Ground-state phase diagram of the Ising model on the tetragonal hyperhoneycomb net

The infinite tetragonal hyperhoneycomb net has sites (0,1,−1), (0,0,0), (0,0,2), (1,0,3), repeated with periods (2,0,0), (0,2,0) and (1,1,6), with metric R² = 3x² + 3y² + z². Each site has a spin σ = ±1, and H = Σ J σᵢσⱼ, counting each pair once, with couplings labelled by symmetry class.

class | R² | example | pairs per site
1 | 4 | (0,1,−1) to (0,0,0), Δz = ±1 | 1
1′ | 4 | (0,0,0) to (0,0,2), Δz = ±2 | 1/2
2″ | 12 | (0,0,0) to (2,0,0) | 1

Bound the ground-state energy per site, E₀, for all real J₁, J₁′ and J₂″.

With spatial averages C = ⟨σᵢσⱼ⟩, the energy per site is E = J₁C₁ + (1/2)J₁′C₁′ + J₂″C₂″. An inequality that holds in every state of a small cluster can be averaged over all the cluster's symmetry images. That makes it a linear constraint on these moments in any configuration, periodic or not. Below, a, b, c, … are the values on a cluster's sites, in order, and brackets give the classes of their pairs.

On the 5-site cluster a (0,2,2), b (0,2,0), c (0,1,−1), d (0,0,0), e (0,0,2) [bc, cd in class 1; ab, de in 1′; ea in 2″], one of a = b, b = c, c = d, d = e, e ≠ a must fail. Their failure rates obey 2(1 − C₁′)/2 + 2(1 − C₁)/2 + (1 + C₂″)/2 ≥ 1, or L₁ = 3 − 2C₁ − 2C₁′ + C₂″ ≥ 0.
On the 5-site cluster a (0,2,0), b (0,1,−1), c (0,0,0), d (0,0,2), e (0,2,2) [ab, bc in 1; cd, ea in 1′; de in 2″], one of a = b, b = c, c ≠ d, d ≠ e, e ≠ a must fail. Their failure rates obey 2(1 − C₁)/2 + 2(1 + C₁′)/2 + (1 + C₂″)/2 ≥ 1, or L₂ = 3 − 2C₁ + 2C₁′ + C₂″ ≥ 0.
On the sites of L₁, one of a = b, b ≠ c, c ≠ d, d = e, e ≠ a must fail. Their failure rates obey 2(1 − C₁′)/2 + 2(1 + C₁)/2 + (1 + C₂″)/2 ≥ 1, or L₃ = 3 + 2C₁ − 2C₁′ + C₂″ ≥ 0.
On the sites of L₁, one of a ≠ b, b ≠ c, c ≠ d, d ≠ e, e ≠ a must fail. Their failure rates obey 2(1 + C₁′)/2 + 2(1 + C₁)/2 + (1 + C₂″)/2 ≥ 1, or L₄ = 3 + 2C₁ + 2C₁′ + C₂″ ≥ 0.

These, with the obvious 1 + C₁ ≥ 0, 1 − C₁ ≥ 0, 1 + C₁′ ≥ 0, 1 − C₁′ ≥ 0, 1 + C₂″ ≥ 0 and 1 − C₂″ ≥ 0, enclose a polytope with 8 vertices. As E is linear, its least value at a vertex bounds E₀ from below.

vertex | k with Lₖ = 0 | C₁ | C₁′ | C₂″ | E
I | 1 | 1 | 1 | 1 | (2J₁ + J₁′ + 2J₂″)/2
II | 2 | 1 | −1 | 1 | (2J₁ − J₁′ + 2J₂″)/2
III | 3 | −1 | 1 | 1 | (J₁′ + 2J₂″ − 2J₁)/2
IV | 4 | −1 | −1 | 1 | (2J₂″ − 2J₁ − J₁′)/2
V | 1, 3 | 0 | 1 | −1 | (J₁′ − 2J₂″)/2
VI | 2, 4 | 0 | −1 | −1 | (−J₁′ − 2J₂″)/2
VII | 1, 2 | 1 | 0 | −1 | J₁ − J₂″
VIII | 3, 4 | −1 | 0 | −1 | −J₁ − J₂″

Periodic structures realize these:
I: σ = +1 everywhere.
II: σ = −1 only where 2x + z ≡ 0, 3 mod 4 (4-site cell).
III: σ = −1 only where z ≡ 0 mod 2 (4-site cell).
IV: σ = −1 only where z ≡ 2 mod 3 (4-site cell).
V: σ = −1 only where x − y ≡ 0, 1 mod 4 (8-site cell).
VI: σ = −1 only where x + y + z ≡ 0 mod 4 (8-site cell).
VII: σ = −1 only at (0,1,−1), (0,0,0), (0,2,0), (0,0,2), (2,0,2), (1,0,3), (3,0,3), (1,0,5), with periods (1,1,6), (4,0,0), (0,4,0) (16-site cell).
VIII: σ = −1 only at (2,1,−1), (2,3,−1), (0,0,0), (0,2,0), (0,0,2), (2,0,2), (1,2,3), (3,2,3), with periods (1,−1,6), (4,0,0), (0,4,0) (16-site cell).

As all 8 are realized, the bound is always exact. A realized vertex is a ground state wherever no adjacent vertex (in brackets) is lower, for example:
II: J₁′ ≥ 0 (I), J₁ ≤ 0 (IV), J₁ + 2J₂″ ≤ 0 (VI), J₁′ ≥ 4J₂″ (VII).
III: J₁ ≥ 0 (I), J₁′ ≤ 0 (IV), J₁ ≥ 2J₂″ (V), J₁′ + 4J₂″ ≤ 0 (VIII).
IV: J₁ ≥ 0 (II), J₁′ ≥ 0 (III), J₁ ≥ 2J₂″ (VI), J₁′ ≥ 4J₂″ (VIII).
V: J₁ + 2J₂″ ≥ 0 (I), 2J₂″ ≥ J₁ (III), 2J₁ ≥ J₁′ (VII), 2J₁ + J₁′ ≤ 0 (VIII).
VI: J₁ + 2J₂″ ≥ 0 (II), 2J₂″ ≥ J₁ (IV), 2J₁ + J₁′ ≥ 0 (VII), J₁′ ≥ 2J₁ (VIII).
VII: J₁′ + 4J₂″ ≥ 0 (I), 4J₂″ ≥ J₁′ (II), J₁′ ≥ 2J₁ (V), 2J₁ + J₁′ ≤ 0 (VI).
VIII: J₁′ + 4J₂″ ≥ 0 (III), 4J₂″ ≥ J₁′ (IV), 2J₁ + J₁′ ≥ 0 (V), 2J₁ ≥ J₁′ (VI).

The last table starts from the box in which each moment has its own range, and admits the Lₖ by cluster size. It counts the region's vertices and those that a structure realizes. The searches whose results were kept took 0.4 s.

inequalities | vertices | realized | relative volume
none | 8 | 4 | 1.20
up to 5 sites | 8 | 8 | 1.00